An organic radical with 13 nuclei, in a field

An electron spin 1/2 has H = 10 Sᶻ + Σ A S·I (model values, MHz) with 1 × ¹⁴N (I = 1, A = 8), 9 × ¹H (I = 1/2, A = 3) and 3 × ²H (I = 1, A = −2). Bound the lowest energy E at M = Sᶻ + Σ Iᶻ = −6, 0 and 5.

Bounds are rounded outwards (lower ones down, upper ones up), and the pieces' minima and the coefficients in Hψ/ψ are rounded down. Gains and percentages come from the printed bounds.

A star of bonds has no sign problem, so by Perron–Frobenius each group's total spin K is maximal in the lowest state, K = (1, 9/2, 3). Give each a piece A S·K + βSᶻ − μm, with m = Sᶻ + Kᶻ. These sum to H − μM if Σβ = 10 + 2μ, and then E ≥ μM + the sum of their minima. Their lower Breit–Rabi levels are −A/4 − μm − ½√(A²(K+½)² + 2Aβm + β²), or AK/2 ± β/2 − μm in the stretched states m = ±(K+½). With μ = 0, β = (10, 0, 0) gives E ≥ −11.000 − 8.250 − 3.000 = −22.25 at every M.

Barta's bound is E ≥ min Hψ/ψ for any ψ > 0, with the off-diagonal elements made negative. View a group as 2K qubits with n up, and take ψ = Π zⁿ. To the diagonal energy, flip-flops add −Σ|A|z(2K − n)/2 with the electron up, and −Σ|A|n/(2z) with it down.

M = −6. The basis state Sᶻ = −1/2, Kᶻ = (1, −7/2, −3) gives E ≤ −(10 + 8×1 − 3×7/2 + 2×3)/2 = −6.75. With μ = −1.2 the minima are:
  A = 8, β = 3.6, at m = −1/2: −2 − 0.6 − ½√(12² − 28.8 + 3.6²) ≥ −8.261
  A = 3, β = 9, at m = −3: −0.75 − 3.6 − ½√(15² − 162 + 9²) ≥ −10.350
  A = −2, β = −5, at m = −5/2: 0.5 − 3 − ½√(7² − 50 + 5²) ≥ −4.950
So E ≥ −8.261 − 10.350 − 4.950 + 7.2 = −16.361. With z = (1.1, 0.34, 0.15), Hψ/ψ is at least:
  electron up, Σn = 2: −17.04 + 8.4n₁ + 2.01n₂ − 0.85n₃, least at (0, 0, 2): −18.74
  electron down, Σn = 3: 2.75 − 7.637n₁ − 5.912n₂ − 5.667n₃, least at (2, 1, 0): −18.436
So E ≥ −18.74 by Barta. Diagonalizing 15 states certifies [−13.0884, −13.0883], with ⟨Kᶻ⟩ ≈ (−0.07, −3.14, −2.69).

M = 0. The basis state Sᶻ = −1/2, Kᶻ = (1, 5/2, −3) gives E ≤ −(10 + 8×1 + 3×5/2 + 2×3)/2 = −15.75. With μ = −0.5 the minima are:
  A = 8, β = 5.6, at m = 1/2: −2 + 0.25 − ½√(12² + 44.8 + 5.6²) ≥ −9.169
  A = 3, β = 5.9, at m = 2: −0.75 + 1 − ½√(15² + 70.8 + 5.9²) ≥ −8.842
  A = −2, β = −2.5, at m = −7/2 (stretched): −3 + 1.25 − 1.75 ≥ −3.500
So E ≥ −9.169 − 8.842 − 3.500 = −21.511. With z = (1.3, 1.3, 1), Hψ/ψ is at least:
  electron up, Σn = 8: −36.7 + 9.2n₁ + 3.45n₂, least at (0, 2, 6): −29.8
  electron down, Σn = 9: 2.75 − 7.077n₁ − 2.654n₂, least at (2, 7, 0): −29.982
So E ≥ −29.982 by Barta. Diagonalizing 42 states certifies [−18.961, −18.960], with ⟨Kᶻ⟩ ≈ (0.76, 2.41, −2.78).

M = 5. The basis state Sᶻ = −1/2, Kᶻ = (1, 9/2, 0) gives E ≤ −(10 + 8×1 + 3×9/2)/2 = −15.75. With μ = 0.7 the minima are:
  A = 8, β = 7.4, at m = 1/2: −2 − 0.35 − ½√(12² + 59.2 + 7.4²) ≥ −10.381
  A = 3, β = −3, at m = 4: −0.75 − 2.8 − ½√(15² − 72 + 3²) ≥ −9.914
  A = −2, β = 7, at m = −1/2: 0.5 + 0.35 − ½√(7² + 14 + 7²) ≥ −4.442
So E ≥ −10.381 − 9.914 − 4.442 + 3.5 = −21.237. With z = (1.8, 3.9, 8.3), Hψ/ψ is at least:
  electron up, Σn = 13: −119.6 + 11.2n₁ + 7.35n₂ + 7.3n₃, least at (0, 7, 6): −24.35
  electron down, Σn = 14: 2.75 − 6.223n₁ − 1.885n₂ + 0.879n₃, least at (2, 9, 3): −24.024
So E ≥ −24.35 by Barta. Diagonalizing 21 states certifies [−18.113, −18.112], with ⟨Kᶻ⟩ ≈ (0.91, 4.33, 0.18).

Each bound's distance from the upper end of E's enclosure, relative to that end's gain below the basis state. The last two bounds optimize a log ψ that is quadratic in the n's:
M | gain | pieces | Barta | quadratic, lower | quadratic, upper
−6 | 6.3383 | 52% | 89% | −13.20 (1.8%) | −13.0859 (0.038%)
0 | 3.21 | 79% | 343% | −19.37 (13%) | −18.945 (0.47%)
5 | 2.362 | 132% | 264% | −18.66 (23%) | −18.093 (0.80%)